Weighted Anderson clusters for the spin-(1, ½) Heisenberg ladder with staggered dimerization

Each cell n ∈ ℤ has spins aₙ and bₙ of lengths 1 and ½ (ħ = 1), and

H = Σₙ [bₙ·aₙ₊₁ − 0.5 aₙ·bₙ₊₁ + 0.5 aₙ·bₙ].

Bound the ground-state energy per cell, e, by sharing each coupling among its copies in a finite cluster, equally and then optimally.

Gaps come from the printed, rounded bounds.

If the translates of K add up to H, then e is at least K's lowest level. All bounds are verified and rounded outwards. On the consecutive sites a₁, b₁, a₂, b₂ (written a₁…b₂), equal shares give

K = b₁·a₂ − (1/2) a₁·b₂ + (1/4) (a₁·b₁ + a₂·b₂).

For total spin 1, with a₁ + b₁ and a₁ + b₁ + a₂ of lengths (½, ½), (3/2, ½), (½, 3/2) or (3/2, 3/2), the matrix is [[2/9, 7√2/18, 11√2/36, √10/18], [7√2/18, −8/9, −1/18, 7√5/36], [11√2/36, −1/18, −25/72, 5√5/18], [√10/18, 7√5/36, 5√5/18, 1/72]]. The sectors of K begin at −0.5 for total spin 0 (2 multiplets), −1.375 for 1 (4), −1.225 for 2 (3) and 0.5 for 3 (1). So e ≥ −1.375.

The lowest multiplet has ⟨a₁·b₁⟩ = 0.08 and ⟨a₂·b₂⟩ = −0.81. To first order, moving part of a positive coupling to a copy with a higher mean raises the level. Optimizing and rounding gives

K = b₁·a₂ − 0.5 a₁·b₂ + 0.35 a₁·b₁ + 0.15 a₂·b₂.

For total spin 2, with a₁ + b₁ and a₁ + b₁ + a₂ of lengths (½, 3/2), (3/2, 3/2) or (3/2, 5/2), the matrix is [[−73/120, 11√5/30, √5/10], [11√5/30, −187/600, 29/100], [√5/10, 29/100, 23/25]]. The sectors of K begin at −0.5 for total spin 0, −1.291 for 1, −1.2933 for 2 and 0.5 for 3. So e ≥ −1.294. This cluster's −1.293 in the table below uses the shares before rounding.

Matrix-product states of bond dimension χ give e ≤ −1.127 (χ = 2), −1.145 (χ = 4), −1.164 (χ = 8), −1.173 (χ = 16), −1.175 (χ = 32) and −1.176 (χ = 48). For 9 of the 14 clusters tried, picked by their results, the table has the lower bound with equal shares, that level's total spin, and the bound with optimized shares. A gap is the distance to −1.176 as a fraction of |e| ≈ 1.176.

cluster | spins | states | equal shares | total spin | gap | optimized | gap | time
a₁…b₂ | 4 | 36 | −1.375 | 1 | 17% | −1.293 | 9.9% | 0.02 s
a₁…a₃ | 5 | 108 | −1.257 | 1 | 6.9% | −1.255 | 6.7% | 0.03 s
a₁…b₃ | 6 | 216 | −1.305 | 3/2 | 11% | −1.238 | 5.3% | 0.09 s
a₁…a₄ | 7 | 648 | −1.254 | ½ | 6.6% | −1.229 | 4.5% | 0.1 s
a₁…b₄ | 8 | 1296 | −1.268 | 1 | 7.8% | −1.226 | 4.3% | 0.3 s
b₁…b₅ | 9 | 2592 | −1.271 | ½ | 8.1% | −1.218 | 3.6% | 0.5 s
a₁…a₅ | 9 | 3888 | −1.220 | 1 | 3.7% | −1.208 | 2.7% | 0.7 s
a₁…b₅ | 10 | 7776 | −1.262 | ½ | 7.3% | −1.205 | 2.5% | 1 s
b₁…b₆ | 11 | 15552 | −1.264 | 0 | 7.5% | −1.202 | 2.2% | 3 s

So −1.202 ≤ e ≤ −1.176. The lower bound comes from the row b₁…b₆, whose shares are listed below. The cluster b₁…b₅, which cuts a₀·b₁, a₁·b₂, a₁·b₁ on the left and b₅·a₆, a₅·b₆ on the right, leaves an optimized gap of 0.042, which is 1.3 times the 0.032 of a₁…a₅, which cuts b₀·a₁, a₀·b₁ on the left and a₄·b₅, a₅·b₆, a₅·b₅ on the right. On b₁…b₅ optimizing gains 0.053. With the rest kept equal, reweighting bₙ·aₙ₊₁ alone recovers 12% of the unrounded gain; aₙ·bₙ₊₁ alone, 4%; aₙ·bₙ alone, 73% (separate gains need not add up).

On b₁…b₆, the rounded shares below, listed from left to right, prove e ≥ −1.202. At the optimum, some state of the lowest level gives all copies of a term one mean. The means are uncertified.

term | copies' means at equal shares | new shares | common mean at the optimum | trial state
bₙ·aₙ₊₁ | −0.98, −0.94, −0.97, −0.92, −0.94 | 0.03, 0.09, 0.35, 0.3, 0.23 | −0.941 | −0.938
aₙ·bₙ₊₁ | 0.34, 0.40, 0.26, 0.28 | −0.14, −0.14, −0.17, −0.05 | 0.331 | 0.284
aₙ·bₙ | −0.32, 0.02, −0.30, −0.03, −0.87 | 0.05, 0.15, 0.18, 0.11, 0.01 | −0.190 | −0.193

Periodic rings have the uncertified energies per cell −1.2236 for 4 cells (below [−1.202, −1.176]), −1.1855 for 5 (inside) and −1.1699 for 6 (above).

With coupling J on aₙ·bₙ, the cluster a₁…b₂ has these rounded best shares. The upper bounds use χ ≤ 16.

J | equal-share bound | shares of aₙ·bₙ | e ≥ | e ≤
0.25 | −1.299 | 0.17, 0.08 | −1.260 | −1.140
0.75 | −1.479 | 0.55, 0.2 | −1.363 | −1.240
1 | −1.610 | 0.75, 0.25 | −1.465 | −1.362
1.5 | −1.941 | 1.25, 0.25 | −1.804 | −1.735